One hole at infinite repulsion on two tetrahedra that share a corner

Six electrons, at most one to a site, move with the hopping T for each spin, whose one-particle matrix is also called T. For this Hamiltonian H, enclose the lowest eigenvalue E₀, and compare it with the fully polarized states, for
  (a) T = −(c₁†c₂ + c₁†c₃ + 2c₁†c₄ + c₂†c₃ + 2c₂†c₄ + 2c₃†c₄ + 2c₄†c₅ + 2c₄†c₆ + 2c₄†c₇ + c₅†c₆ + c₅†c₇ + c₆†c₇ + h.c.)
  (b) T = −(c₁†c₂ + c₁†c₃ + c₁†c₄ + c₂†c₃ + c₂†c₄ + c₃†c₄ + c₄†c₅ + c₄†c₆ + c₄†c₇ + c₅†c₆ + c₅†c₇ + c₆†c₇ + h.c.)
  (c) T = −(2c₁†c₂ + 2c₁†c₃ + c₁†c₄ + 2c₂†c₃ + c₂†c₄ + c₃†c₄ + 2c₄†c₅ + 3c₄†c₆ + 3c₄†c₇ + 2c₅†c₆ + 3c₅†c₇ + 3c₆†c₇ + h.c.)

Bounds are rounded outwards (lower ones down, upper ones up). Percentages come from the rounded numbers as printed.

(a) Split a state by the hole's site. Each hop maps one part unitarily onto another, so by Cauchy–Schwarz the energy is at least that of one particle whose amplitudes are the parts' norms, with every hopping negative (Nagaoka). For a positive vector, the least ratio of image to vector bounds that matrix from below. The negative hoppings map (1, 1, 1, 2, 1, 1, 1) to (−6, −6, −6, −12, −6, −6, −6), so E₀ ≥ −6.

Among polarized electrons the hole moves with −T. For the hole's amplitudes x in a polarized state, xᵀ(4 − T)x = (1/4)(4x₁ + x₂ + x₃ + 2x₄)² + (3/20)(5x₂ + x₃ + 2x₄)² + (2/5)(3x₃ + x₄)² + 2(x₄ + x₅ + x₆ + x₇)² + (1/2)(2x₅ − x₆ − x₇)² + (3/2)(x₆ − x₇)², so no polarized state lies below −4.

Pair the electrons instead, in singlets (i,j) = (c†ᵢ↑c†ⱼ↓ + c†ⱼ↑c†ᵢ↓)/√2, and add up one pairing for each site of the hole:
hole | singlets | amplitude a
1 | (2,3)(4,6)(5,7) | 2
2 | (1,6)(3,4)(5,7) | 3
3 | (1,6)(2,4)(5,7) | 3
4 | (1,6)(2,3)(5,7) | 6
5 | (1,6)(2,3)(4,7) | 3
6 | (1,4)(2,3)(5,7) | 2
7 | (1,6)(2,3)(4,5) | 3
A hop moves one end of a singlet, and each loop of 2k sites by which two pairings differ gives their overlap a factor (−½)ᵏ⁻¹. The hops have the overlaps −1/2 on 1–2, 1–3, 5–6, 6–7; 1 on 1–4, 2–3, 2–4, 3–4, 4–5, 4–6, 4–7, 5–7. So ⟨H⟩ = −2Σ |Tᵢⱼ|·overlap·aᵢaⱼ/Σ aᵢ² = −2(−3 − 3 + 24 + 9 + 36 + 36 + 36 + 24 + 36 − 3 + 9 − 3)/80 = −4.95, and no ground state is fully polarized.

Hence −6 ≤ E₀ ≤ −4.95, a gap of 21% of the trial energy's depth below the spectrum's mean (at 0). Numerically (uncertified) E₀ ≈ −5.0000, so the lower bound has 95% of the slack.

(b) The negative hoppings map (14, 14, 14, 23, 14, 14, 14) to (−51, −51, −51, −84, −51, −51, −51), so E₀ ≥ −84/23 ≥ −3.6522.

For the hole's amplitudes x in a polarized state, xᵀ(2 − T)x = (1/2)(2x₁ + x₂ + x₃ + x₄)² + (1/6)(3x₂ + x₃ + x₄)² + (1/12)(4x₃ + x₄)² + (1/2)(x₄ + 2x₅ + x₆ + x₇)² + (1/12)(3x₄ + 2x₆ + 2x₇)² + (1/42)(7x₆ + x₇)² + (8/7)x₇², so no polarized state lies below −2.

Pair the electrons instead:
hole | singlets | amplitude a
1 | (2,4)(3,6)(5,7) | 4
2 | (1,4)(3,6)(5,7) | 4
3 | (1,2)(4,6)(5,7) | 1
4 | (1,2)(3,6)(5,7) | 7
5 | (1,2)(3,6)(4,7) | 4
6 | (1,2)(3,4)(5,7) | 1
7 | (1,2)(3,6)(4,5) | 4
The hops have the overlaps 1 on 1–2, 1–4, 2–4, 3–4, 4–5, 4–6, 4–7, 5–7; −1/2 on 1–3, 2–3, 5–6, 6–7. So ⟨H⟩ = −2(16 − 2 + 28 − 2 + 28 + 7 + 28 + 7 + 28 − 2 + 16 − 2)/115 = −60/23 ≤ −2.6086, and no ground state is fully polarized.

Hence −3.6522 ≤ E₀ ≤ −2.6086, a gap of 40% of the trial energy's depth below the spectrum's mean (at 0). Numerically E₀ ≈ −2.6458, so the lower bound has 96% of the slack.

(c) The negative hoppings map (3, 3, 3, 13, 11, 12, 13) to (−25, −25, −25, −106, −89, −100, −108), so E₀ ≥ −25/3 ≥ −8.3334.

For the hole's amplitudes x in a polarized state, xᵀ(7/2 − T)x = (1/14)(7x₁ + 4x₂ + 4x₃ + 2x₄)² + (3/154)(11x₂ + 4x₃ + 2x₄)² + (1/110)(15x₃ + 2x₄)² + (1/14)(4x₄ + 7x₅ + 4x₆ + 6x₇)² + (1/182)(18x₄ + 18x₆ + 13x₇)² + (1/390)(2x₄ + 15x₆)² + (1/6)x₄², so no polarized state lies below −7/2.

Pair the electrons instead:
hole | singlets | amplitude a
1 | (2,3)(4,5)(6,7) | 1
2 | (1,5)(3,4)(6,7) | 1
3 | (1,5)(2,4)(6,7) | 1
4 | (1,5)(2,3)(6,7) | 6
5 | (1,7)(2,3)(4,6) | 1
6 | (1,5)(2,3)(4,7) | 6
7 | (1,5)(2,3)(4,6) | 6
The hops have the overlaps −1/2 on 1–2, 1–3, 4–5, 5–6; 1 on 1–4, 2–3, 2–4, 3–4, 4–6, 4–7, 5–7, 6–7. So ⟨H⟩ = −2(−1 − 1 + 6 + 2 + 6 + 6 − 6 + 108 + 108 − 6 + 18 + 108)/112 = −87/14 ≤ −6.2142, and no ground state is fully polarized.

Hence −8.3334 ≤ E₀ ≤ −6.2142, a gap of 34% of the trial energy's depth below the spectrum's mean (at 0). Numerically E₀ ≈ −6.2777, so the lower bound has 97% of the slack.